Moment hierarchy for the spin-1/2 Heisenberg model on the martini lattice with centred nonagons, J = (1, 1, 1, 1)

Spins 1/2 sit on the infinite martini lattice with centred nonagons. Its 2D cell has five sites (A, B, C1 to C3), and C1(−1,1) is C1 shifted by (−1,1) cells. Each cell's 15 bonds form four symmetry classes:
class 1, J₁ = 1: C1–C2, C1–C3, C2–C3 (making triangles)
class 2, J₂ = 1: B–C1(−1,1), B–C2(−1,0), B–C3 (making three-arm stars)
class 3, J₃ = 1: A–C1, A–C1(−1,0), A–C2(−1,0), A–C2(0,−1), A–C3, A–C3(0,−1) (spokes, making a connected net)
class 4, J₄ = 1: A–B, A–B(0,−1), A–B(1,−1) (spokes, making a connected net)
H = Σ J Sᵢ·Sⱼ counts each bond once, with ħ = 1. Bound the ground-state energy per site, e.

Bounds and proved ranges are rounded outwards (lower ends down, upper ends up), and a tiny safety margin can shift even round values. Gaps and percentages come from the printed numbers.

Let c₁, c₂, c₃, c₄ be the means of ⟨S·S⟩ over each class. Then e = 0.6 c₁ + 0.6 c₂ + 1.2 c₃ + 0.6 c₄. Squares give a first bound. Their four-spin terms cancel by S×S = iS, and an unbonded pair is given its extreme S·S.
Let S be A's spin, and L₃ the sum over C1, C1(−1,0), C2(−1,0), C2(0,−1), C3, C3(0,−1) and L₄ the sum over B, B(0,−1), B(1,−1). For U = −4.3 S − 0.5 L₃ − 0.5 L₄ + iS×(L₃ + 0.9 L₄) and V = 2.2 + S·(L₃ + 0.9 L₄),
  0 ≤ U†·U + V² = 18.7075 + 15.3 S·L₃ + 14.29 S·L₄ + L₃² + 1.85 L₃·L₄ + 0.8575 L₄².
On average S·L₃ = 6c₃, S·L₄ = 3c₄, L₃² ≤ 10.5 + 6c₁, L₃·L₄ ≤ 3 + 6c₂ and L₄² ≤ 3.75, so 6c₁ + 11.1 c₂ + 91.8 c₃ + 42.87 c₄ ≥ −37.973125.
Let S be B's spin, and L₂ the sum over C1(−1,1), C2(−1,0), C3 and L₄ the sum over A, A(0,1), A(−1,1). For U = −2.9 S − 0.5 L₂ − 0.5 L₄ + iS×(L₂ + 0.9 L₄) and V = 1.4 + S·(L₂ + 0.9 L₄),
  0 ≤ U†·U + V² = 8.2675 + 9.5 S·L₂ + 8.93 S·L₄ + L₂² + 1.85 L₂·L₄ + 0.8575 L₄².
On average S·L₂ = 3c₂, S·L₄ = 3c₄, L₂² ≤ 3.75, L₂·L₄ ≤ 0.75 + 6c₃ and L₄² ≤ 3.75, so 28.5 c₂ + 11.1 c₃ + 26.79 c₄ ≥ −16.620625.
Let S be C1's spin, and L₁ the sum over C2, C3, L₂ the spin of B(1,−1) and L₃ the sum over A, A(1,0). For U = −2.4 S − 0.5 L₁ − 0.5 L₂ − 0.5 L₃ + iS×(0.9 L₁ + L₂ + L₃) and V = 1.2 + S·(0.9 L₁ + L₂ + L₃),
  0 ≤ U†·U + V² = 5.76 + 7.17 S·L₁ + 7.6 S·L₂ + 7.6 S·L₃ + 0.8575 L₁² + 1.85 L₁·L₂ + 1.85 L₁·L₃ + L₂² + 2L₂·L₃ + L₃².
On average S·L₁ = 2c₁, S·L₂ = c₂, S·L₃ = 2c₃, L₁² = 1.5 + 2c₁, L₁·L₂ ≤ 0.5, L₁·L₃ ≤ 0.5 + 2c₃, L₂² = 0.75, L₂·L₃ = 2c₄ and L₃² ≤ 2, so 16.055 c₁ + 7.6 c₂ + 18.9 c₃ + 4c₄ ≥ −11.64625.
Multiplying by 0.004546, 0.009769 and 0.03567 and adding gives e ≥ −0.75042 + R, with the remainder R = 0.00005 c₁ + 0.00004 c₂ + 0.00008 c₃ + 0.00073 c₄ (rounded away from zero). Since c₁ ≥ −3/4, c₂ ≥ −3/4, c₃ ≥ −3/4 and c₄ ≥ −3/4, R ≥ −0.00068. So e ≥ −0.7511.

Any state bounds e from above. These repeat a unit along the given cell vectors, perhaps with commuting or disjoint gates on top, so that interval arithmetic can evaluate them on the infinite lattice.
optimized unit | repeated by | e ≤
20 unentangled spins | (2,0) (0,2) | −0.3352
20 spins with 60 commuting gates exp(−iθSᶻSᶻ), one a bond, in local axes | (2,0) (0,2) | −0.4536
one 15-site cluster | (1,1) (1,−2) | −0.4766
one 15-site cluster joined by three 4-site gates | (1,1) (1,−2) | −0.4924

The matrix ⟨P†Q⟩ over any list of operators is positive semidefinite in every state. A ground state averaged over symmetries keeps its energy, so entries can be equated under translations and 6 point operations, and many vanish or coincide by spin symmetries and time reversal. Optimizing over the remaining entries, or moments, is a semidefinite program, whose dual certificate is verified in interval arithmetic. Lists are centred on A, B and C1, with 1 included, and reach is the sum of an operator's sites' distances from the centre, in bonds. For example, with A, C1, B as sites 0 to 2, the matrix's real part, summed over components, includes
P \ Q | S₀ | S₁ | S₂ | iS₀×S₁ | iS₀×S₂
S₀ | 3/4 | c₃ | c₄ | −c₃ | −c₄
S₁ | c₃ | 3/4 | ⟨S₁·S₂⟩ | c₃ | 0
S₂ | c₄ | ⟨S₁·S₂⟩ | 3/4 | 0 | c₄
iS₀×S₁ | −c₃ | c₃ | 0 | 3/8 − (1/2)c₃ | (1/2)⟨S₁·S₂⟩
iS₀×S₂ | −c₄ | 0 | c₄ | (1/2)⟨S₁·S₂⟩ | 3/8 − (1/2)c₄

rung | operators added (how many at each centre) | moments | e ≥ | relative gap to −0.4924 | uncertified c₁, c₂, c₃, c₄ | seconds
1 | Sᵢ to reach 1 (10+7+6) | 13 | −1.0218 | 108% | −0.294, −0.417, −0.340, −0.311 | <0.1
2 | Sᵢ to reach 2 (22+25+20) | 40 | −1.0189 | 107% | −0.299, −0.401, −0.341, −0.316 | <0.1
3 | Sᵢ·Sⱼ on bonds to reach 4 (51+54+43) | 235 | −0.7501 | 52% | −0.250, −0.250, −0.250, −0.250 | 0.1
4 | Sᵢ×Sⱼ on bonds to reach 3 (39+36+29) | 477 | −0.6155 | 25% | −0.238, −0.266, −0.187, −0.148 | 0.3
5 | rank-2 SᵢSⱼ on bonds to reach 3 (39+36+29) | 477 | −0.6155 | 25% | −0.238, −0.266, −0.187, −0.148 | 0.3
6 | products of spins two steps apart to reach 2 (117+81+57) | 1364 | −0.6008 | 22% | −0.235, −0.312, −0.180, −0.094 | 2
7 | three-spin products to reach 2 (144+60+40) | 1364 | −0.5881 | 19% | −0.221, −0.307, −0.180, −0.093 | 4
8 | Sᵢ to reach 3 (49+43+41); Sᵢ·Sⱼ on bonds to reach 6 (117+108+101); Sᵢ×Sⱼ on bonds to reach 4 (51+54+43); rank-2 SᵢSⱼ on bonds to reach 4 (51+54+43); three-spin products to reach 3 (264+180+136) | 4404 | −0.5765 | 17% | −0.216, −0.297, −0.175, −0.097 | 36
Rank 2 is the symmetric traceless part of the tensor product, and pairs two steps apart get all three products. Three-spin products live on connected triples, as Sᵢ(Sⱼ·Sₖ) and Sᵢ·(Sⱼ×Sₖ). The levels of a four-arm star require 3c₂ + c₄ ≥ −1.5, but rungs 1 and 2 have −1.562 and −1.519. Rung 3 has −1.000.

Starting from rung 7's −0.5881, each group of operators is either dropped or extended by one shell, and the extensions' gains were used to choose rung 8:
operators | e ≥ if dropped | next reach (how many) | moments | e ≥ if extended
Sᵢ | −0.5963 | 3 (49+43+41) | 1839 | −0.5862
Sᵢ·Sⱼ on bonds | −0.5893 | 5 (90+90+78) | 1823 | −0.5864
Sᵢ×Sⱼ on bonds | −0.5967 | 4 (51+54+43) | 1741 | −0.5873
rank-2 SᵢSⱼ on bonds | −0.5881 | 4 (51+54+43) | 1741 | −0.5881
products of spins two steps apart | −0.5962 | 3 (189+189+141) | 2546 | −0.5849
three-spin products | −0.6008 | 3 (264+180+136) | 2410 | −0.5795
Dropping three-spin products costs most, 0.0127 or 13% of that rung's gap. Of the extensions that were run, that of three-spin products gains most, 0.0086 or 9.0% of that rung's gap. Adding Sᵢ·Sⱼ on bonds gained 0.2688 at first, but only 0.0012 of that is lost by dropping them now.

Rung 8 raises the −0.7511 worked out above to −0.5765, with a separate certificate that isn't printed. So −0.5765 ≤ e ≤ −0.4924, which is 0.1572 to 0.2413 below the unentangled state's −0.3352. Diagonalizing 20 sites with periods (2,0) (0,2) gives an uncertified −0.5388. Minimizing and maximizing a mean under rung 7 and e ≤ −0.4924 bounds it too.
symmetry-averaged mean | rung 8, uncertified | best trial state | proved range
c₁ | −0.216 | −0.221 | −0.251 to 0.043
c₂ | −0.297 | −0.194 | −0.415 to 0.050
c₃ | −0.175 | −0.141 | not run
c₄ | −0.097 | −0.123 | −0.363 to 0.170
S·S on A–C2 (2 steps) | 0.106 | not run | ≥ −0.267
S·S on A–C1(−1,1) (2 steps) | 0.015 | not run | ≥ −0.315
S·S on A–B(1,0) (3 steps) | −0.161 | not run | ≥ −0.543
S·S on A–C1(1,−1) (3 steps) | −0.047 | not run | not run
S·S on A–A(1,1) (4 steps) | 0.105 | not run | not run

At other values of the spin S, rung 7 and a state with commuting gates, its repeating unit and angles chosen afresh for each row, give these bounds, beside the rung's uncertified means, all divided by S²:
S | e/S² ≥ | e/S² ≤ | relative gap | c₁ | c₂ | c₃ | c₄ | S·S on A–C2
1 | −1.8554 | −1.5645 | 19% | −0.69 | −0.86 | −0.56 | −0.42 | 0.41
3/2 | −1.6827 | −1.4887 | 13% | −0.60 | −0.76 | −0.52 | −0.41 | 0.37
2 | −1.5979 | −1.4496 | 10% | −0.55 | −0.70 | −0.50 | −0.41 | 0.34
5/2 | −1.5478 | −1.4290 | 8.3% | −0.52 | −0.67 | −0.49 | −0.41 | 0.32
3 | −1.5148 | −1.4142 | 7.1% | −0.50 | −0.65 | −0.48 | −0.41 | 0.31